Boundary terms in a cluster bound for the infinite-U Hubbard model on a chain with pentagons and five sites per cell at n = 4/5

Spin-½ electrons move on an infinite one-dimensional lattice with sites A, B, C, D and E in each cell, and the operators c are projected so that no site is doubly occupied. Each cell's bonds, with the far end's cell offset in brackets, are of four types:
  α: A–B, A–E(1)
  β: B–D, D–E
  γ: C–D
  δ: D–D(1)
Coordination numbers are 2 for A, B and E, 1 for C, and 5 for D.

  H = −Σ_bonds t T_ij,

with T_ij = Σ_σ (c†_iσ c_jσ + h.c.) and n_i = n_i↑ + n_i↓. Here t = 1. There are n = 4/5 electrons per site, or 4 per cell, and e is the ground-state energy per site.

Take the cluster A0 B0 C0 D0 E0 C1 D1 E1, with sites numbered 1 to 8 in that order. Sites are named by position, so B1 is site B of cell 1. Which equalities between the means of equivalent operators raise its lower bound on e most, starting from equal weights?

Bounds are rounded outwards (lower ones down, upper ones up). Gaps and percentages come from the printed numbers.

Averaging a ground state over the lattice's symmetries keeps its energy and gives equivalent terms equal means. The equivalent sites are B ~ E. So if a cluster operator h has the same total coefficient, for each type of term, as one cell of H − μ Σ n_i, then 5e − 4μ = ⟨h⟩, which is at least the lowest level λ of h over all sectors of particle number and Sᶻ. Each bound has its own best μ, and a cluster's means refer to a mixture of the lowest states of h with the right density. The cluster has the bonds α 12 18, β 24 45 78, γ 34 67, δ 47. Equal weights give
  h = −(T_12 + T_18 + T_47) − (2/3)(T_24 + T_45 + T_78) − 0.5(T_34 + T_67) − μ[n_1 + (2/3)(n_2 + n_5 + n_8) + 0.5(n_3 + n_4 + n_6 + n_7)],
and e ≥ −0.5132 at μ ≈ 1.83. The largest sector has 560 states. Some of the means that should agree are (uncertified)
  T_24 0.465, T_45 0.310, T_78 0.452;
  T_34 0.285, T_67 0.258;
  n_2 0.767, n_5 0.939, n_8 0.757;
  n_4 0.584, n_7 0.645.

Upper bounds come from trial states. Uncorrelated sites, filled at random, have energy 0. A Fermi sea with one fixed spin direction on each site (a net spin of 0.40 per site) gives e ≤ −0.4394. Matrix-product states of bond dimension 16, 40 and 100 give e ≤ −0.4469, −0.4489 and −0.4501. A gap is the distance from a lower bound to −0.4501, relative to the energy 0.4501 gained over the uncorrelated sites.

If operators F and G are equivalent in the lattice, a multiple of F − G may be added to h, and the best one forces ⟨F⟩ = ⟨G⟩. We write S_i for the spin at i and S_ij = ½ c†_i σ c_j + h.c. (σ being the Pauli matrices). For the five types of operator whose means disagree most, among simple ones on up to three orbitals, imposing just the most violated relation gives
  S_3·S_5 − S_2·S_3, with mean 0.324: e ≥ −0.5132;
  n_2 S_3·S_5 − n_5 S_2·S_3, with mean 0.265: e ≥ −0.5132;
  S_3·S_45 − S_6·S_78, with mean 0.201: e ≥ −0.5127;
  n_5 T_24 − n_2 T_45, with mean 0.188: e ≥ −0.5089;
  n_5 − n_8, with mean 0.182: e ≥ −0.5022.
Each step below makes such trials and keeps the best, reoptimizing all coefficients. An arrow is a translation, and ~ another symmetry.
step | F | G | their sites | ⟨F⟩, ⟨G⟩ before | both after | lower bound | its rise as a share of the starting gap
1 | n_5 | n_8 | E0 → E1 | 0.939, 0.757 | 0.851 | −0.5022 | 17%
2 | T_68 | T_35 | C1 E1 → C0 E0 | 0.058, −0.148 | −0.076 | −0.5017 | 0.8%
3 | S_2·S_6 | S_3·S_8 | B0 C1 ~ C0 E1 | 0.027, −0.202 | −0.049 | −0.5016 | 0.2%
4 | n_3 n_7 n_8 | n_2 n_4 n_6 | C0 D1 E1 ~ B0 D0 C1 | 0.495, 0.363 | 0.426 | −0.4990 | 4.1%
5 | n_1 T_27 | n_1 T_48 | A0 B0 D1 ~ A0 D0 E1 | 0.137, 0.027 | 0.082 | −0.4987 | 0.5%
6 | S_6·S_8 | S_3·S_5 | C1 E1 → C0 E0 | −0.016, −0.160 | 0.010 | −0.4984 | 0.5%
7 | n_8 S_1·S_2 | n_2 S_1·S_8 | E1 A0 B0 ~ B0 A0 E1 | 0.032, −0.074 | −0.004 | −0.4984 | 0%
8 | S_1·S_6 | S_1·S_3 | A0 C1 ~ A0 C0 | 0.014, −0.161 | −0.052 | −0.4984 | 0%

At step 4 the largest mismatch, 0.196 between S_2·S_3 and S_3·S_5, would have gained almost nothing, against 0.0026 for the one kept. Steps 2, 3, 4, 5, 6, 7 and 8 bring in operators that h did not contain. Rounded to three decimals, which removes step 8, the final certificate, at μ = 1.697, adds to h
  0.622(n_5 − n_8) + 0.042(T_68 − T_35) + 0.001(S_2·S_6 − S_3·S_8) + 0.194(n_3 n_7 n_8 − n_2 n_4 n_6) + 0.037(n_1 T_27 − n_1 T_48) + 0.011(S_6·S_8 − S_3·S_5) + 0.002(n_8 S_1·S_2 − n_2 S_1·S_8).
With 0, 1, 2, … electrons the lowest levels are about 0.00, −3.20, −5.61, −7.05, −8.10, −8.88, −9.280, −9.280, −8.50. The proved minimum gives e ≥ [−9.2800 + 1.697 × 4]/5 = −0.4984.

Optimizing the weights of H's terms imposes 8 relations and gives −0.4967. Whole families add to that:
family | more relations | lower bound | share of that gap closed
+ S_k·S_ij | 56 | −0.4943 | 5.2%
+ n_k S_i·S_j | 56 | −0.4943 | 5.2%
+ n_k T_ij | 56 | −0.4952 | 3.2%
+ T_ij | 7 | −0.4958 | 1.9%
+ S_i·S_j | 11 | −0.4959 | 1.7%
+ n_i n_j | 11 | −0.4963 | 0.9%
+ n_k n_i n_j | 17 | −0.4964 | 0.6%
+ the families on up to two orbitals together | 29 | −0.4946 | 4.5%
The single families' largest mismatches at the optimized weights are S_3·S_45 0.061 against S_6·S_78 −0.150; n_2 S_3·S_5 0.034 against n_5 S_2·S_3 −0.175; n_7 T_68 0.044 against n_4 T_35 −0.141; T_68 0.056 against T_35 −0.161; S_3·S_5 0.059 against S_2·S_3 −0.219; n_4 n_8 0.488 against n_2 n_7 0.484; n_1 n_4 n_8 0.370 against n_1 n_2 n_7 0.363.

The gap 0.0445 of the bound −0.4946 splits among the terms of H by the difference of their uncertified means:
term | coefficient per site | mean in the bound | in the best trial state | part of the gap
T_ij on α bonds | −0.4 | 0.347 | 0.334 | 0.005
T_ij on β bonds | −0.4 | 0.436 | 0.447 | −0.004
T_ij on γ bonds | −0.2 | 0.271 | 0.301 | −0.006
T_ij on δ bonds | −0.2 | 0.636 | 0.388 | 0.050

Result: −0.4943 ≤ e ≤ −0.4501, a gap of 9.8%. The lower bound comes from adding the family S_k·S_ij, by a separate certificate that is not shown. The best mean-field energy found, −0.4394, is too high by 0.0107 to 0.0549.